Four neutrons in the 0j15/2 shell with pairing and a quadrupole force: bounds on the lowest I = 3 level

Four neutrons occupy one j = 15/2 orbit, a finite basis of 16 states. In MeV,
H = −3 n₀ − 0.86 n₂ − 0.56 n₄ − 0.17 n₆ + 0.22 n₈ + 0.48 n₁₀ + 0.43 n₁₂ − 0.14 n₁₄,
where n_J counts the pairs of angular momentum J = 0, 2, …, 14. The pair energies are those of a quadrupole–quadrupole attraction, rounded, with a further 2 MeV of attraction for J = 0. Bound E, the lowest of the two levels with total spin I = 3.

Bounds are rounded outwards (lower ones down, upper ones up), and the certificate's collected terms down. Gaps and percentages come from the printed numbers.

⟨H⟩ depends only on the mean n_J ≥ 0, so minimizing it under any conditions that every state obeys bounds E from below. There are 4·3/2 = 6 pairs, so E ≥ 6·(−3) = −18. Written as a sum over pairs, I² fixes X = 6 n₂ + 20 n₄ + 42 n₆ + 72 n₈ + 110 n₁₀ + 156 n₁₂ + 210 n₁₄ at I(I + 1) + 4·2·j(j + 1) = 12 + 510 = 522. These sum rules give −10.90, at n₀ = 123/35 and n₁₄ = 87/35.

The square of the rank-k multipole operator (k = 2, …, 15) can't be negative. Recoupled into pairs, it is G_k = 4 + 2 Σ R_k(J) n_J ≥ 0, with R_k(J) = −16{15/2 15/2 J; 15/2 15/2 k} (a 6j symbol). With v particles unpaired (the seniority), the quasi-spin Casimir gives n₀ = (4 − v)(14 − v)/32. Only v = 4 occurs here, so n₀ = 0.

Of these 15 inequalities the minimum violates eight. Each step imposes the violated one that raises the bound most. Only the closest runners-up are named, and bounds come from the unrounded minima.
1. Imposing n₀ ≤ 0 gives E ≥ −3.45, at n₂ = 123/34 and n₁₄ = 81/34. In its place, G₁₅ (which was −3.0) would give −6.23, G₃ (which was −4.4) would give −6.79 and G₅ (which was −5.2) would give −7.34.
2. G₃ = 4 − (881790 n₀ + 642694 n₂ + 194470 n₄ − 236642 n₆ − 400722 n₈ − 164970 n₁₀ + 294294 n₁₂ + 248430 n₁₄)/440895 is −2.62 there. Imposing G₃ ≥ 0 gives E ≥ −2.76, at n₂ ≈ 1.067, n₄ ≈ 2.738 and n₁₄ ≈ 2.194. In its place, G₁₅ (which was −0.97) would give −3.11 and G₅ (which was −0.80) would give −3.31.
Now all 15 hold. For a certificate, subtract the conditions with rounded multipliers, collect terms, and give all 6 pairs the lowest coefficient:
H ≥ H − 1.983 (−n₀) − 0.2623 G₃ − 0.00238 (X − 522)
≥ 0.193 − 0.493 n₀ − 0.492 n₂ − 0.492 n₄ − 0.411 n₆ − 0.190 n₈ + 0.120 n₁₀ + 0.233 n₁₂ − 0.493 n₁₄
≥ 0.193 − 6·0.493 ≥ −2.77. The unrounded certificate, which isn't printed, proves the stronger −2.76.
Leaving out one group at a time, the linear program falls to −5.84 without seniority and to −3.45 without the odd-rank G_k, and can spare the even-rank G_k.

Trial states in this sector bound E from above. The best I = 3 vector in 79 determinants (30 ms), with n_J ≈ 0, 0.80, 1.03, 1.04, 0.98, 0.17, 1.00, 1.00, gives E ≤ −0.85. (A state of greatest G₂ does as well, to two decimals.) The best vector's excess of 1.92 MeV over −2.77 comes from the certificate's terms (multiplier times value in the unrounded state), led by 0.726·0.995 for n₁₂ (38%), 0.2623·2.67 for G₃ (36%), 0.303·0.978 for n₈ (15%), 0.613·0.165 for n₁₀ (5%) and 0.082·1.04 for n₆ (4%). The other 2% is rounding and smaller terms.

For O of the form a†a†a† (T1) or a†a†a (T2), the three-body terms of O†O + OO† ≥ 0 cancel, which leaves 40 matrix conditions on the n_J, of size ≤ 8. Step 2 violates 14, above all T2 at rank 21/2. That one implies −48 n₀ − 32 n₂ − 15 n₄ + 77 n₆ + 83 n₈ + 54 n₁₀ + 29 n₁₂ + 4 n₁₄ ≥ 0, where step 2 has −66, and this cut alone gives −2.69. With all 40, a minimum (uncertified) has n_J ≈ 0, 1.44, 1.42, 1.04, 0.00, 0.00, 0.00, 2.10.
conditions | E ≥ | gap | time
sum rules | −10.90 | 289% | <1 ms
linear program | −2.76 | 55% | 1 ms
+ T1 | −2.76 | 55% | 30 ms
+ T2 | −2.51 | 48% | 70 ms
Gaps to the upper bound are shares of the 3.48 MeV spread of the pair energies. So −2.51 ≤ E ≤ −0.85 MeV, with the lower bound from the T2 row, whose own certificate isn't printed.

Nearby spins have these numbers of levels, two lower bounds and upper bound.
I | levels | linear program | + T1, T2 | E ≤
0 | 3 | −5.91 | −5.43 | −5.25
2 | 4 | −4.26 | −4.05 | −3.55
3 | 2 | −2.76 | −2.51 | −0.85
4 | 6 | −4.22 | −4.02 | −2.52
5 | 3 | −2.72 | −2.47 | −0.71
6 | 7 | −4.17 | −3.98 | −2.17
7 | 4 | −2.66 | −2.41 | −0.50
8 | 7 | −4.10 | −3.86 | −2.17
The ground state lies at or below −5.25. Run on all 23 possible spins, listed or not, the linear program proves that it has I = 0, the least bound among the rest being −4.26 at I = 2.